Raising a lower bound a few Pauli strings at a time: one Si–H σ bond and one lone pair of silylamine

Silylamine (H₅NSi, SMILES N[SiH3]). Bond lengths in Å: Si–H6 1.47. We keep 4 electrons in 3 localized RHF/6-31G orbitals, and freeze the other 22. Filled in the mean field: 1 = σ(Si–H6), 2 = sp(N). Empty: 3 = σ*(Si–H6).

Let a_p and b_p remove an up and a down electron from orbital p, and E_pq = a_p†a_q + b_p†b_q. Then H = Σ h_pq E_pq + ½ Σ (pq|rs) (E_pq E_rs − δ_qr E_ps) is defined by these rounded integrals, with h_pq = h_qp and (pq|rs) = (qp|rs) = (rs|pq). Any others are set to zero. That can drop small repulsion integrals. With that and the rounding, this H is only a model of the active space. Energies are in millihartree.
h11 = −1538, h22 = −1485, h33 = −904, h12 = 34, h13 = 28, h23 = −25
(11|11) = 570, (11|22) = 208, (11|33) = 488, (22|22) = 646, (22|33) = 254, (33|33) = 462
(12|12) = 3, (13|13) = 119, (23|23) = 23
(11|12) = 14, (11|13) = −86, (11|23) = −35, (22|12) = −11, (22|13) = 29, (22|23) = 79, (33|12) = 9, (33|13) = −67, (33|23) = −24
(12|13) = −16, (13|23) = 11

Number the spin orbitals so that c_p = a_p and c_(p+3) = b_p. The Jordan–Wigner transformation gives each a qubit, with c_j = Z_1⋯Z_(j−1)(X_j + iY_j)/2, so that its occupation is (1 − Z_j)/2. Then H is the average of this sum and its image under the exchange of up and down, j ↔ j + 3:
−2630 + 618 Z1 + 713 Z2 + 2 Z3 + 39 Y1Y2 + 39 X1X2 − 24.5 Y2Y3 − 24.5 X2X3 + 102.5 Z1Z2 + 184.5 Z1Z3 + 142.5 Z1Z4 + 104 Z1Z5 + 244 Z1Z6 − 14.5 Y1Y3 − 14.5 X1X3 + 115.5 Z2Z3 + 161.5 Z2Z5 + 127 Z2Z6 + 115.5 Z3Z6 − 19.5 Y1Z2Y3 − 19.5 X1Z2X3 + 9.5 Z1Y2Y3 + 9.5 Z1X2X3 − 7 Y1Y2Z4 − 7 X1X2Z4 + 17.5 Z1Y5Y6 + 17.5 Z1X5X6 + Y1Y2Z3 + 5.5 Y1Y2Z5 − 4.5 Y1Y2Z6 + X1X2Z3 + 5.5 X1X2Z5 − 4.5 X1X2Z6 − 39.5 Y2Y3Z5 − 39.5 X2X3Z5 + 12 Y2Y3Z6 + 12 X2X3Z6 + 43 Y1Z2Y3Z4 + 43 X1Z2X3Z4 + 0.75 Y1Y2Y4Y5 + 1.5 Y1Y2X4X5 − 14.5 Y1Z2Y3Z5 + 33.5 Y1Z2Y3Z6 + 0.75 X1X2X4X5 − 14.5 X1Z2X3Z5 + 33.5 X1Z2X3Z6 + 5.75 Y2Y3Y5Y6 + 11.5 Y2Y3X5X6 + 5.75 X2X3X5X6 − 8 Y1Z2Y3Y4Y5 − 8 X1Z2X3Y4Y5 − 8 Y1Z2Y3X4X5 + 5.5 Y1Z2Y3Y5Y6 + 5.5 Y1Z2Y3X5X6 − 8 X1Z2X3X4X5 + 5.5 X1Z2X3Y5Y6 + 5.5 X1Z2X3X5X6 + 29.75 Y1Z2Y3Y4Z5Y6 + 59.5 Y1Z2Y3X4Z5X6 + 29.75 X1Z2X3X4Z5X6

E₀ is the lowest energy of this finite-basis H for N↑ = 2 up and N↓ = 2 down electrons. ⟨H⟩ is linear in the moments, the expectation values of Pauli strings. As H is real, we can take the state to be real. Then strings with an odd number of Y's have moment zero, and so do those that change N↑ by an odd number. We also average the state over the exchange, so that images have the same moment. Minimizing ⟨H⟩ over all values of the moments that meet a chosen set of necessary conditions is a semidefinite program, and gives a lower bound (the moment or sum-of-squares hierarchy, or bootstrap).

The conditions that we impose are:
- Box bounds: every moment is within ±1.
- The square O†O has ⟨O†O⟩ ≥ 0 for every real combination O of the operators in a chosen basis, so that their moment matrix ⟨A†B⟩ is positive semidefinite. The basis can hold 1 and any string that is quadratic in the fermions: a single Z, or X or Y on each of two qubits with Z's between them, times i if it has one Y. The matrix has two blocks: mixed, for those that change N↑ by one, and same-spin, for the others. A moment enters the program when it first appears in H or in a condition, so a larger basis can bring new unknowns. So we test a candidate on the known part of its matrix, leaving out the operators whose products with it are new moments.
- Sum rules: ⟨(2N↑ − 4)P⟩ = ⟨(2N↓ − 4)P⟩ = 0 for every operator P that the basis can hold, where 2N↑ = 3 − Z1 − Z2 − Z3 and 2N↓ = 3 − Z4 − Z5 − Z6.

This H is small enough to diagonalize, so we do that first. To make a trial state, we take the main kets of the exact lowest state, and optimize and round their amplitudes. This trial state, which we don't normalize, gives an upper bound. Its kets give the qubits in order, with Z = 1 on 0 and Z = −1 on 1.
ψ = 500|110110⟩ − 45|011011⟩ − 6|101101⟩ + 6|011101⟩ + 6|101011⟩
Its energy is U ≈ −4015.384, and its correlation energy, counted from its first ket, is 11.4. By the gap we mean U minus the lower bound, and by a gain or loss a rise or fall of the lower bound. We also use E₀ to judge our progress and decide when to stop.

We start with these operators in the basis:
Block same-spin: 1, Z1, iY1X2, Y1Y2, iY1Z2X3, Y1Z2Y3, X1X2, iX1Y2, X1Z2X3, iX1Z2Y3, Z2, iY2X3, Y2Y3, X2X3, iX2Y3, Z3
The bound is then −4767.

At each step we look for single operators or small groups that would rule out the current minimizer, and shortlist them, mainly by cheap estimates that use ψ. We try each candidate by solving again, and keep the one that raises the bound most per operator. Those that we show or work through are picked afterwards: the winner, and a sample that favours large gains and violations. Choices are made before rounding, and ties or very near ties are broken arbitrarily. Gains, losses and computed bounds follow from the rounded gaps, so a very small gain or loss shows as zero. Moments, matrix entries, weights and other diagnostics are each rounded from unrounded values, so they can disagree in the last digits, or show as zero when small. Numbers are computed in floating point unless they are called proved. Proved bounds are rounded outwards, and the windows between them come from the printed numbers, as do percentages. By the minimizer we mean the optimal moments, taken near their analytic centre if they aren't unique.

The dual solution is a certificate: it writes ⟨H⟩ as the bound plus nonnegative terms, such as weighted squares. A term's slack is its value in ψ, so the slacks add up to the gap and show where the bound, or ψ, falls short. In a tight certificate, an operator's square can therefore have a large weight only if the operator nearly annihilates ψ. A certificate's split into squares isn't unique, so squares that we quote in different places can come from different splits. In tables, O combines the new operators, and perhaps some already in the basis, so that its square has a negative average at the minimizer.

Step 1. The gap is 752. We try 22 candidates, and show 7.
Terms with most slack, taking at most one from each block: 136(1 + ⟨Z2Z5⟩) has 272.
The off-diagonal moments that lower the minimizer's energy most, relative to ψ, are ⟨Y1Z2Y3X4Z5X6⟩ = −1 (−0.18 in ψ; coefficient 59.5 in ⟨H⟩, counting every term with this moment), ⟨Y1Z2Y3Z4⟩ = −1 (0.00 in ψ; coefficient 43 in ⟨H⟩), ⟨X1Z2X3Z4⟩ = −1 (0.00 in ψ; coefficient 43 in ⟨H⟩) and ⟨Y2Y3Z5⟩ = 1 (0.00 in ψ; coefficient −39.5 in ⟨H⟩).
add | O | ⟨O†O⟩ | in ψ | gain
Z4, Y4Z5Y6, Z5 | Y1Y2 + X1X2 − 0.9 Z4 + 0.8 Z5 − 0.6 Y4Z5Y6 | −8.6 | 0.44 | 674
Y4Y5, X4X5 | Z1 − Z2 − Y4Y5 − X4X5 | −7.9 | 0.08 | 60
Y4Z5Y6 | Z1 − Z2 + Y4Z5Y6 | −3.0 | 1.0 | 171
Y4Z5Y6, X4Z5X6, Z5 | Z1 − Z2 − 0.7 Z5 + 0.5 Y4Z5Y6 + 0.5 X4Z5X6 | −5.1 | 1.5 | 681
Z5 | Z2 + Z5 − 0.6 Z1 + 0.6 | −3.3 | 0.67 | 501
iY2Z3Z4X5, Y2Z3Z4Y5, iX2Z3Z4Y5 | iY2Z3Z4X5 + Y2Z3Z4Y5 + iX2Z3Z4Y5 | −3.0 | 1.0 | 264
iY2Z3Z4X5, X2Z3Z4X5, iX2Z3Z4Y5 | iY2Z3Z4X5 − X2Z3Z4X5 + iX2Z3Z4Y5 | −3.0 | 1.0 | 264
We keep Z5. The new certificate has Z5 in the square of Z1 + 0.68 Z3 − 0.26 iY2X3 − 0.24 Z5 + …, with weight 416.

Step 2. The gap is 251.0. We try 22 candidates, and show 11.
(a) The minimizer has ⟨Y1Z2Y3Y4Y5⟩ = 1 (0.00 in ψ; coefficient −8 in ⟨H⟩), ⟨Y1Z2Y3X4X5⟩ = 1 (0.00 in ψ; coefficient −8 in ⟨H⟩) and ⟨Z1Z2⟩ = 1.00. For O = Y1Y2 + X1X2 − Y4Z5Y6,
⟨O†O⟩ = 3 − 2⟨Z1Z2⟩ − 2⟨Y1Z2Y3Y4Y5⟩ − 2⟨Y1Z2Y3X4X5⟩ = 3.00 − 2.00 − 2.00 − 2.00 = −3.00, against 1.0 in ψ.
Adding Y4Z5Y6 would constrain ⟨Y1Z2Y3X4Z5X6⟩, ⟨Y1Z2Y3Y4Z5Y6⟩, ⟨Y1Z2Y3Z4⟩, ⟨Y1Z2Y3Y4Y5⟩ and 3 more, whose box-bound terms have slack 49 + 24 + 9 + 8 + 19 = 109. It gains 119.5.
(b) The minimizer has ⟨Y1Z2Y3Z4⟩ = −1 (0.00 in ψ; coefficient 43 in ⟨H⟩), ⟨Y1Z2Y3Y4Z5Y6⟩ = −1 (−0.18 in ψ; coefficient 29.75 in ⟨H⟩), ⟨Y1Z2Y3X4Z5X6⟩ = −1 (−0.18 in ψ; coefficient 59.5 in ⟨H⟩) and ⟨Z1Z3⟩ = −1.00. For O = Y1Z2Y3 + 0.7 Z4 + 0.4 Y4Z5Y6 + 0.4 X4Z5X6,
⟨O†O⟩ = 1.81 + 1.4⟨Y1Z2Y3Z4⟩ + 0.8⟨Y1Z2Y3Y4Z5Y6⟩ + 0.8⟨Y1Z2Y3X4Z5X6⟩ − 0.32⟨Z1Z3⟩ = 1.81 − 1.40 − 0.80 − 0.80 + 0.32 = −0.87, against 1.8 in ψ.
Adding Z4, Y4Z5Y6 and X4Z5X6 would constrain ⟨Y1Z2Y3X4Z5X6⟩, ⟨Y1Z2Y3Y4Z5Y6⟩, ⟨X1Z2X3X4Z5X6⟩, ⟨Y1Z2Y3Z4⟩ and 11 more, whose box-bound terms have slack 49 + 24 + 24 + 9 + 74 = 180. They gain 223.9, and separately they gain 63.4, 119.5 and 119.5.
Gains from other candidates: Z4 → 63.4; Z4, Y4Z5Y6 and Z6 → 172.8; Y4Y5, Y4Z5Y6 and X4X5 → 143.6; Y4Z5Y6, X4Z5X6 and Z6 → 223.9; X4X5 → 20.5; X4Z5X6 → 119.5; X5X6 → 33.3; Z6 → 63.4; iY3Z4Z5X6, Y3Z4Z5Y6 and iX3Z4Z5Y6 → 28.0.
We keep Y4Z5Y6.

Step 3. The gap is 131.5. We try 22 candidates.
Off the diagonal, the energy is lowered most by ⟨X1Z2X3Z4⟩ = −1.00 (0.00 in ψ; coefficient 43 in ⟨H⟩), ⟨X1Z2X3X4Z5X6⟩ = −1 (−0.18 in ψ; coefficient 29.75 in ⟨H⟩) and ⟨Z1Y5Y6⟩ = −1 (0.00 in ψ; coefficient 17.5 in ⟨H⟩).
As a check, we then solve for each operator not yet in block same-spin, with these gains: Z4 → 53.3; iY4X5 → 0.0; Y4Y5 → 12.6; iY4Z5X6 → 0.1; X4X5 → 12.6; iX4Y5 → 0.0; X4Z5X6 → 60.9; iX4Z5Y6 → 0.2; iY5X6 → 0.0; Y5Y6 → 27.7; X5X6 → 27.7; iX5Y6 → 0.0; Z6 → 53.3.
The best of these is also the best of our candidates. We keep X4Z5X6.

Step 4. The gap is 70.6. We try 22 candidates, and show 8.
Terms with most slack: 14(1 + ⟨Z1Z4⟩) has 28; 12(1 + ⟨Y2Y3X5X6⟩) has 11.
(a) The minimizer has ⟨Y1Y2Z4⟩ = 1 (0.00 in ψ; coefficient −7 in ⟨H⟩), ⟨X1X2Z4⟩ = 1 (0.00 in ψ; coefficient −7 in ⟨H⟩) and ⟨Z1Z2⟩ = 0.98. For O = Y1Y2 + X1X2 − Z4,
⟨O†O⟩ = 3 − 2⟨Z1Z2⟩ − 2⟨Y1Y2Z4⟩ − 2⟨X1X2Z4⟩ = 3.00 − 1.96 − 2.00 − 2.00 = −2.96, against 1.0 in ψ.
Adding Z4 would constrain ⟨Z1Z4⟩, ⟨Y1Y2Z4⟩ and ⟨X1X2Z4⟩, whose box-bound terms have slack 28 + 3 + 3 = 34. It gains 43.5.
(b) The minimizer has ⟨Z1Z4⟩ = −1 (1.00 in ψ) and ⟨Z1⟩ = −0.98. For O = iY1Z2Z3X4 + Y1Z2Z3Y4 − X1Z2Z3X4,
⟨O†O⟩ = 3 + 4⟨Z1⟩ + 2⟨Z1Z4⟩ = 3.00 − 3.92 − 2.00 = −2.92, against 1.1 in ψ.
Adding iY1Z2Z3X4, Y1Z2Z3Y4 and X1Z2Z3X4 would constrain ⟨Z1Z4⟩, whose box-bound term has slack 28. They gain 26.9.
Gains from other candidates: Y4Y5 and X4X5 → 8.3; X5X6 → 22.5; Z6 → 43.5; iY1Z2Z3X4, iX1Z2Z3Y4 and iX2Z3Y4 → 2.2; Y1Z2Z3Y4, Y1Z2Z3Z4Y5 and X1Z2Z3X4 → 2.2; Y1Z2Z3Y4, X1Z2Z3X4 and iX1Z2Z3Y4 → 26.9.
We keep Z4. The new certificate has Z4 in the square of Z1 + 0.69 Z3 + 0.3 Z4 + 0.51 + …, with weight 75.

Step 5. The gap is 27.06. We try 22 candidates, and show 10.
Terms with most slack: 12(1 + ⟨Y2Y3X5X6⟩) has 11; 5.8(1 + ⟨Y2Y3Y5Y6⟩) has 6; 5.8(1 + ⟨X2X3X5X6⟩) has 6.
(a) The minimizer has ⟨Y2Y3X5X6⟩ = −1 (−0.02 in ψ; coefficient 11.5 in ⟨H⟩) and ⟨Z2⟩ = −1.00. For O = X2X3 − 0.7 iY2X3 + 0.7 Y5Y6,
⟨O†O⟩ = 1.98 + 1.4⟨Z2⟩ + 1.4⟨Y2Y3X5X6⟩ = 1.98 − 1.40 − 1.40 = −0.82, against 0.55 in ψ.
Adding Y5Y6 would bring in the new moments ⟨Y1Y2Y5Y6⟩ and ⟨X1X2Y5Y6⟩, and constrain ⟨Y2Y3X5X6⟩ and ⟨Y2Y3Y5Y6⟩, whose box-bound terms have slack 11.2 + 5.6 = 16.8. It gains 17.00.
(b) The minimizer has ⟨Y1Y2X4X5⟩ = −1 (0.00 in ψ; coefficient 1.5 in ⟨H⟩), ⟨Y1Y2Y4Y5⟩ = −1 (0.00 in ψ; coefficient 0.75 in ⟨H⟩), ⟨X1X2X4X5⟩ = −1 (0.00 in ψ; coefficient 0.75 in ⟨H⟩) and ⟨Z1Z2⟩ = 0.98. For O = Y1Y2 + X1X2 + Y4Y5 + X4X5,
⟨O†O⟩ = 4 − 4⟨Z1Z2⟩ + 2⟨Y1Y2Y4Y5⟩ + 4⟨Y1Y2X4X5⟩ + 2⟨X1X2X4X5⟩ = 4.00 − 3.92 − 2.00 − 4.00 − 2.00 = −7.92, against 0.09 in ψ.
Adding Y4Y5 and X4X5 would bring in 4 new moments, and constrain ⟨Y1Y2X4X5⟩, ⟨Y1Y2Y4Y5⟩ and ⟨X1X2X4X5⟩, whose box-bound terms have slack 1.5 + 0.8 + 0.8 = 3.1. They gain 3.03, and separately they gain 2.21 and 2.21.
Gains from other candidates: X4X5 → 2.21; X5X6 → 17.00; iY2Z3Z4X5, Y2Z3Z4Y5 and X3Z4Z5X6 → 10.76; Y2Z3Z4Y5, iX2Z3Z4Y5 and X3Z4Z5X6 → 10.76; Y2Z3Z4Y5, X3Z4Z5X6 and iX3Z4Z5Y6 → 9.04; iY2Z3Z4Z5X6, Y2Z3Z4Z5Y6 and X3Z4X5 → 4.55; iY2Z3Z4Z5X6, Y2Z3Z4Z5Y6 and iX3Z4Y5 → 9.04; Y2Z3Z4Z5Y6, iY3Z4X5 and X3Z4X5 → 4.55.
We keep Y5Y6.

Step 6. The gap is 10.06. We try 23 candidates, and show 7.
Terms with most slack: 5.8(1 + ⟨X2X3X5X6⟩) has 5.6; 1.5(1 + ⟨Y1Y2X4X5⟩) has 1.5.
Off the diagonal, the energy is lowered most by ⟨X2X3X5X6⟩ = −1 (−0.02 in ψ; coefficient 5.75 in ⟨H⟩), ⟨Y1Y2X4X5⟩ = −1 (0.00 in ψ; coefficient 1.5 in ⟨H⟩) and ⟨Y1Z2Y3X4Z5X6⟩ = −0.196 (−0.178 in ψ; coefficient 59.5 in ⟨H⟩).
add | O | ⟨O†O⟩ | in ψ | gain
Y4Y5 | Y1Y2 + X1X2 + Y4Y5 | −3.0 | 1.0 | 2.22
Y4Y5, X4X5 | Y1Y2 + X1X2 + Y4Y5 + X4X5 | −7.9 | 0.09 | 3.12
X5X6 | X2X3 − 0.7 iY2X3 + 0.7 X5X6 | −0.82 | 0.55 | 5.36
X1Z2Z3X4, iY2Z3Z4X5, Y2Z3Z4Y5 | Y2Z3Z4Y5 − 0.7 X1Z2Z3X4 + 0.7 iY2Z3Z4X5 | −0.82 | 0.58 | 1.39
Y2Z3Z4Y5, iX2Z3Z4Y5, iY3Z4Z5X6 | iX2Z3Z4Y5 + 0.7 Y2Z3Z4Y5 + 0.7 iY3Z4Z5X6 | −0.82 | 0.55 | 5.31
X2Z3Z4Z5X6, iY3Z4X5, Y3Z4Y5 | Y3Z4Y5 − 0.7 X2Z3Z4Z5X6 + 0.7 iY3Z4X5 | −0.82 | 0.55 | 5.31
X2Z3Z4Z5X6, Y3Z4Y5, iX3Z4Y5 | Y3Z4Y5 − 0.7 X2Z3Z4Z5X6 − 0.7 iX3Z4Y5 | −0.79 | 0.57 | 4.52
We keep X5X6.

Step 7. The gap is 4.70. We try 23 candidates, and show 9.
Off the diagonal, the energy is lowered most by ⟨Y1Y2X4X5⟩ = −1 (0.00 in ψ; coefficient 1.5 in ⟨H⟩), ⟨Y1Z2Y3X4Z5X6⟩ = −0.195 (−0.178 in ψ; coefficient 59.5 in ⟨H⟩) and ⟨Y1Y2Y4Y5⟩ = −1 (0.00 in ψ; coefficient 0.75 in ⟨H⟩).
add | O | ⟨O†O⟩ | in ψ | gain
Y4Y5 | Y1Y2 + X1X2 + Y4Y5 | −3.0 | 1.0 | 2.24
Y4Y5, X4X5 | Y1Y2 + X1X2 + Y4Y5 + X4X5 | −7.9 | 0.09 | 3.15
X4X5 | Y1Y2 + X1X2 + X4X5 | −3.0 | 1.0 | 2.24
Y1Z2Z3Y4, iX1Z2Z3Y4, X2Z3Z4X5 | Y1Z2Z3Y4 + 0.7 iX1Z2Z3Y4 − 0.7 X2Z3Z4X5 | −0.79 | 0.61 | 1.20
Y1Z2Z3Y4, X2Z3Z4X5, iX2Z3Z4Y5 | X2Z3Z4X5 − 0.7 Y1Z2Z3Y4 − 0.7 iX2Z3Z4Y5 | −0.82 | 0.58 | 1.37
iY1Z2Z3Z4X5, Y1Z2Z3Z4Y5, iX2Z3Y4 | iY1Z2Z3Z4X5 + 0.7 Y1Z2Z3Z4Y5 + 0.7 iX2Z3Y4 | −0.82 | 0.58 | 1.37
iY1Z2Z3Z4X5, X1Z2Z3Z4X5, iX2Z3Y4 | iY1Z2Z3Z4X5 − 0.7 X1Z2Z3Z4X5 + 0.7 iX2Z3Y4 | −0.79 | 0.61 | 1.20
iY1Z2Z3Z4X5, Y2Z3Y4, iX2Z3Y4 | iX2Z3Y4 + 0.7 iY1Z2Z3Z4X5 + 0.7 Y2Z3Y4 | −0.82 | 0.58 | 1.37
iX1Z2Z3Z4Y5, iY2Z3X4, X2Z3X4 | iY2Z3X4 + 0.7 iX1Z2Z3Z4Y5 − 0.7 X2Z3X4 | −0.82 | 0.58 | 1.37
We keep Y4Y5.

Step 8. The gap is 2.464. We try 22 candidates, and show 8.
(a) The minimizer has ⟨X1X2X4X5⟩ = −1 (0.00 in ψ; coefficient 0.75 in ⟨H⟩), ⟨Z1Z2⟩ = 0.98 and ⟨Y1Y2X4X5⟩ = −0.07. For O = X1X2 + 0.7 Y1Y2 + 0.7 X4X5,
⟨O†O⟩ = 1.98 − 1.4⟨Z1Z2⟩ + 1.4⟨X1X2X4X5⟩ + 0.98⟨Y1Y2X4X5⟩ = 1.98 − 1.37 − 1.40 − 0.07 = −0.86, against 0.61 in ψ.
Adding X4X5 gains 0.914.
(b) The minimizer has ⟨Y1Y2Y4Y5⟩ = −0.07 (0.00 in ψ; coefficient 0.75 in ⟨H⟩) and ⟨Z1⟩ = −0.98. For O = Y1Y2 + X1X2 + Y4Y5 + 0.9 iX4Y5,
⟨O†O⟩ = 3.81 − 2⟨Z1Z2⟩ + 2⟨Y1Y2Y4Y5⟩ + 2⟨Y1Y2X4X5⟩ + 1.8⟨Z1⟩ = 3.810 − 1.960 − 0.140 − 0.140 − 1.764 = −0.194, against 0.083 in ψ.
Adding iX4Y5 would bring in 6 new moments. It gains 0.054.
Gains from other candidates: Y1Z2Z3Y4, iX1Z2Z3Y4 and iY2Z3Z4X5 → 0.601; iY1Z2Z3Z4X5, X1Z2Z3Z4X5 and Y2Z3Y4 → 0.601; X1Z2Z3X4, iX1Z2Z3Y4 and iY2Z3Z4X5 → 0.601; iX1Z2Z3Y4, iY2Z3Z4X5 and Y2Z3Z4Y5 → 0.689; iX1Z2Z3Y4, iY2Z3Z4X5 and X2Z3Z4X5 → 0.689; X1Z2Z3Z4X5, iX1Z2Z3Z4Y5 and Y2Z3Y4 → 0.689.
We keep X4X5.

Step 9. The gap is 1.550.
Terms with most slack: the square of Z1 + 0.59 Z3 − 0.57 Z5 + 0.38 Z4 + … with weight 45 has 0.93.
Off the diagonal, the energy is lowered most by ⟨Y1Z2Y3X4Z5X6⟩ = −0.197 (−0.178 in ψ; coefficient 59.5 in ⟨H⟩), ⟨Y2Y3X5X6⟩ = −0.07 (−0.02 in ψ; coefficient 11.5 in ⟨H⟩), ⟨Y1Z2Y3Y4Z5Y6⟩ = −0.197 (−0.178 in ψ; coefficient 29.75 in ⟨H⟩) and ⟨X1Z2X3X4Z5X6⟩ = −0.197 (−0.178 in ψ; coefficient 29.75 in ⟨H⟩).
We find no single operator or small group that rules out the minimizer.
A larger group can help where its members can't. So when progress is slow, we may also add many of a block's operators at once, and repeatedly drop those that the certificate needs least. Of the groups along the way that are small enough for one step (never over 14) and keep over 15% of the gain that the pruning starts with, we take the one that gains most per operator. Blocks that lack fewer than four operators are left out. A dash means that the operators added gain too little to be worth pruning, or that pruning left no such group.
block | missing operators | gain from all | group left by pruning | its gain | per operator
same-spin | 7 | 0.000 | – | – | –
mixed | 36 | 1.534 | iX1Z2Z3Z4Z5Y6, iY2Z3Z4X5, Y2Z3Z4Y5, iY2Z3Z4Z5X6, Y2Z3Z4Z5Y6, X2Z3Z4X5, iX2Z3Z4Y5, X2Z3Z4Z5X6, iX2Z3Z4Z5Y6, iY3X4, Y3Y4, iY3Z4Z5X6, X3X4, iX3Z4Z5Y6 | 1.528 | 0.109
We keep iX1Z2Z3Z4Z5Y6, iY2Z3Z4X5, Y2Z3Z4Y5, iY2Z3Z4Z5X6, Y2Z3Z4Z5Y6, X2Z3Z4X5, iX2Z3Z4Y5, X2Z3Z4Z5X6, iX2Z3Z4Z5Y6, iY3X4, Y3Y4, iY3Z4Z5X6, X3X4 and iX3Z4Z5Y6.

With 22 operators added, the bound is −4015.406 and the gap is 0.022. We stop here, because little is left to gain in this way.

Gains from completing one block: same-spin → 0.003; mixed → 0.006.
Putting every allowed operator into the basis would leave a gap of 0.016.

The sum-of-squares certificate for the conditions that we chose, rounded to rational numbers and verified in exact arithmetic, proves E₀ ≥ −4015.407. These are some of its main squares:
weight | operator | slack
888 | iY1X2 + Y1Y2 − 0.99 X1X2 + 0.99 iX1Y2 + … | <0.0001
185 | X1Z2X3 − 0.99 iY1Z2X3 − 0.45 Z1 − 0.38 + … | 0.008
181 | Y2Y3 + iX2Y3 + 0.1 iX1Y2 − 0.09 X1X2 + … | 0.003
145 | iY3X4 + 0.89 Y3Y4 + 0.18 iX1Z2Z3Z4Z5Y6 + 0.09 X3X4 + … | 0.008
68 | iX2Z3Z4Y5 + 0.99 Y2Z3Z4Y5 − 0.99 X2Z3Z4X5 + 0.97 iY2Z3Z4X5 + … | 0.002
16 | iX2Z3Z4Z5Y6 + Y2Z3Z4Z5Y6 − 0.92 X2Z3Z4Z5X6 + 0.92 iY2Z3Z4Z5X6 + … | 0.002
To see why iY1X2 and Y1Y2 go together, note that iY1X2|110110⟩ = −Y1Y2|110110⟩. So this ket of ψ is annihilated by iY1X2 + Y1Y2. Its square averages to 0.001 in ψ, against 1.0 for iY1X2 alone.
Note that X1Z2X3|110110⟩ = iY1Z2X3|110110⟩. So this ket of ψ is annihilated by X1Z2X3 − iY1Z2X3. Its square averages to 0.033 in ψ, against 1.0 for X1Z2X3 alone.
Note that Y2Y3|110110⟩ = −iX2Y3|110110⟩. So this ket of ψ is annihilated by Y2Y3 + iX2Y3. Its square averages to 0.001 in ψ, against 1.0 for Y2Y3 alone.

With the trial state, we have proved −4015.407 ≤ E₀ ≤ −4015.384, a window of 0.023, or 0.20% of ψ's correlation energy. Our earlier diagonalization gave E₀ ≈ −4015.401, so the lower bound is off by 0.006 and the upper by 0.017.